Uncertainty principles compared for a three-term power-law potential in three dimensions

(a) A particle in three dimensions has H = −∇² + V with V = 2r⁴ + r³/4 + 14/r² (ħ²/2m = 1). E₀ is its lowest energy with angular momentum ℓ = 2. Find which inequalities for the kinetic energy T bound E₀, and how well.
(b) As in (a), with V = 2r⁴ + r³ + 14/r².
(c) As in (a), with V = 2r⁴ + 2r³ + 14/r².

Bounds are rounded outwards (lower ones down, upper ones up). Gaps and percentages come from the rounded numbers as printed.

(a) Writing ψ = r²Yf(r), with Y a spherical harmonic, makes f a radial function in 7 dimensions, with ∇²f = f″ + 6f′/r and weight r⁶.

The radial field r^q has divergence (q + 6)r^(q − 1), so Cauchy–Schwarz gives 4T⟨r^(2q)⟩ ≥ (q + 6)²⟨r^(q − 1)⟩². The power means ⟨r^k⟩^(1/k) grow with k.

Hardy, q = −1. T ≥ (25/4)⟨1/r²⟩, so H ≥ U = 2r⁴ + r³/4 + 81/(4r²), and
  r²(U − 91/5) = 2r⁶ + r⁵/4 − 91r²/5 + 81/4 = (r − 13/10)²(2r⁴ + 109r³/20 + 1079r²/100 + 37687r/2000 + 4279/500) + 4(r − 6/5)² + 1057r/200000 + 1349/50000 ≥ 0
gives E₀ ≥ 91/5 = 18.2.

Coulomb, q = 0. With s = 1/⟨1/r⟩, T ≥ 9/s², while ⟨r⁴⟩ ≥ s⁴, ⟨r³⟩ ≥ s³ and ⟨1/r²⟩ ≥ 1/s². So ⟨H⟩ ≥ F = 2s⁴ + s³/4 + 23/s², and
  s²(F − 79/4) = 2s⁶ + s⁵/4 − 79s²/4 + 23 = (s − 4/3)²(2s⁴ + 67s³/12 + 34s²/3 + 548s/27 + 2017/324) + 8(s − 263/216)² + 47/648 ≥ 0
gives E₀ ≥ 79/4 = 19.75.

Heisenberg, q = 1. With s = √⟨r²⟩, T ≥ 49/(4s²), while ⟨r⁴⟩ ≥ s⁴, ⟨r³⟩ ≥ s³ and ⟨1/r²⟩ ≥ 1/s². So ⟨H⟩ ≥ F = 2s⁴ + s³/4 + 105/(4s²), and
  s²(F − 259/12) = 2s⁶ + s⁵/4 − 259s²/12 + 105/4 = (s − 27/20)²(2s⁴ + 113s³/20 + 1161s²/100 + 168399s/8000 + 664421/48000) + (1/4)(s − 2)² + 32909s/3200000 + 145697/6400000 ≥ 0
gives E₀ ≥ 259/12 > 21.58.

Upper bound. The mean energy of any trial state is at least E₀. The state f = r² e^(−a²r²/2) has ⟨rⁿ⁺²⟩/⟨rⁿ⟩ = (n + 11)/(2a²) and ⟨r⟩ = 256/(63√π·a), and kinetic energy 43a²/18. So ⟨H⟩ = 43a²/18 + 143/(2a⁴) + 128/(21√π·a³) + 28a²/9, which has a minimum near a = 1.74, and a = 7/4 gives E₀ ≤ 2107/288 + 18304/2401 + 8192/(7203√π) + 343/36 < 25.11.

So 21.58 ≤ E₀ ≤ 25.11, a gap of 33% of the height above the bottom of the well (10.7). Numerically (uncertified) E₀ ≈ 24.986. On the same scale the lower bounds 18.20, 19.75 and 21.58 miss it by 63%, 49% and 32%, and the upper by 1.2%.

(b) Hardy, q = −1. T ≥ (25/4)⟨1/r²⟩, so H ≥ U = 2r⁴ + r³ + 81/(4r²), and
  r²(U − 79/4) = 2r⁶ + r⁵ − 79r²/4 + 81/4 = (r − 5/4)²(2r⁴ + 6r³ + 95r²/8 + 325r/16 + 4391/384) + (25/24)(r − 121/80)² ≥ 0
gives E₀ ≥ 79/4 = 19.75.

Coulomb, q = 0. With s = 1/⟨1/r⟩, T ≥ 9/s², while ⟨r⁴⟩ ≥ s⁴, ⟨r³⟩ ≥ s³ and ⟨1/r²⟩ ≥ 1/s². So ⟨H⟩ ≥ F = 2s⁴ + s³ + 23/s², and
  s²(F − 107/5) = 2s⁶ + s⁵ − 107s²/5 + 23 = s(s − 13/10)²(2s³ + 31s²/5 + 637s/50 + 11323/500) + (15949/1000)(s − 6/5)² + 293s/50000 + 209/6250 ≥ 0
gives E₀ ≥ 107/5 = 21.4.

Heisenberg, q = 1. With s = √⟨r²⟩, T ≥ 49/(4s²), while ⟨r⁴⟩ ≥ s⁴, ⟨r³⟩ ≥ s³ and ⟨1/r²⟩ ≥ 1/s². So ⟨H⟩ ≥ F = 2s⁴ + s³ + 105/(4s²), and
  s²(F − 70/3) = 2s⁶ + s⁵ − 70s²/3 + 105/4 = (s − 13/10)²(2s⁴ + 31s³/5 + 637s²/50 + 11323s/500 + 18047/3000) + 8(s − 17/12)² + 1783s/50000 + 25171/900000 ≥ 0
gives E₀ ≥ 70/3 > 23.33.

Upper bound. The state f = r² e^(−a²r²/2) has ⟨rⁿ⁺²⟩/⟨rⁿ⟩ = (n + 11)/(2a²) and ⟨r⟩ = 256/(63√π·a), and kinetic energy 43a²/18. So ⟨H⟩ = 43a²/18 + 143/(2a⁴) + 512/(21√π·a³) + 28a²/9, which has a minimum near a = 1.79, and a = 7/4 gives E₀ ≤ 2107/288 + 18304/2401 + 32768/(7203√π) + 343/36 < 27.04.

So 23.33 ≤ E₀ ≤ 27.04, a gap of 33% of the height above the bottom of the well (11.3). Numerically (uncertified) E₀ ≈ 26.876. On the same scale the lower bounds 19.75, 21.40 and 23.33 miss it by 63%, 48% and 31%, and the upper by 1.5%.

(c) Hardy, q = −1. T ≥ (25/4)⟨1/r²⟩, so H ≥ U = 2r⁴ + 2r³ + 81/(4r²), and
  r²(U − 108/5) = 2r⁶ + 2r⁵ − 108r²/5 + 81/4 = r(r − 6/5)²(2r³ + 34r²/5 + 336r/25 + 2808/125) + (324/25)(r − 5/4)² + 162r/3125 ≥ 0
gives E₀ ≥ 108/5 = 21.6.

Coulomb, q = 0. With s = 1/⟨1/r⟩, T ≥ 9/s², while ⟨r⁴⟩ ≥ s⁴, ⟨r³⟩ ≥ s³ and ⟨1/r²⟩ ≥ 1/s². So ⟨H⟩ ≥ F = 2s⁴ + 2s³ + 23/s², and
  s²(F − 70/3) = 2s⁶ + 2s⁵ − 70s²/3 + 23 = s(s − 5/4)²(2s³ + 7s² + 115s/8 + 25) + (6415/384)(s − 1500/1283)² + 1697/10264 ≥ 0
gives E₀ ≥ 70/3 > 23.33.

Heisenberg, q = 1. With s = √⟨r²⟩, T ≥ 49/(4s²), while ⟨r⁴⟩ ≥ s⁴, ⟨r³⟩ ≥ s³ and ⟨1/r²⟩ ≥ 1/s². So ⟨H⟩ ≥ F = 2s⁴ + 2s³ + 105/(4s²), and
  s²(F − 51/2) = 2s⁶ + 2s⁵ − 51s²/2 + 105/4 = (s − 5/4)²(2s⁴ + 7s³ + 115s²/8 + 25s + 74/57) + (96605/7296)(s − 188/139)² ≥ 0
gives E₀ ≥ 51/2 = 25.5.

Upper bound. The state f = r² e^(−a²r²/2) has ⟨rⁿ⁺²⟩/⟨rⁿ⟩ = (n + 11)/(2a²) and ⟨r⟩ = 256/(63√π·a), and kinetic energy 43a²/18. So ⟨H⟩ = 43a²/18 + 143/(2a⁴) + 1024/(21√π·a³) + 28a²/9, which has a minimum near a = 1.85, and a = 11/6 gives E₀ ≤ 5203/648 + 8424/1331 + 73728/(9317√π) + 847/81 < 29.28.

So 25.50 ≤ E₀ ≤ 29.28, a gap of 31% of the height above the bottom of the well (12.1). Numerically (uncertified) E₀ ≈ 29.172. On the same scale the lower bounds 21.60, 23.33 and 25.50 miss it by 63%, 48% and 30%, and the upper by 0.89%.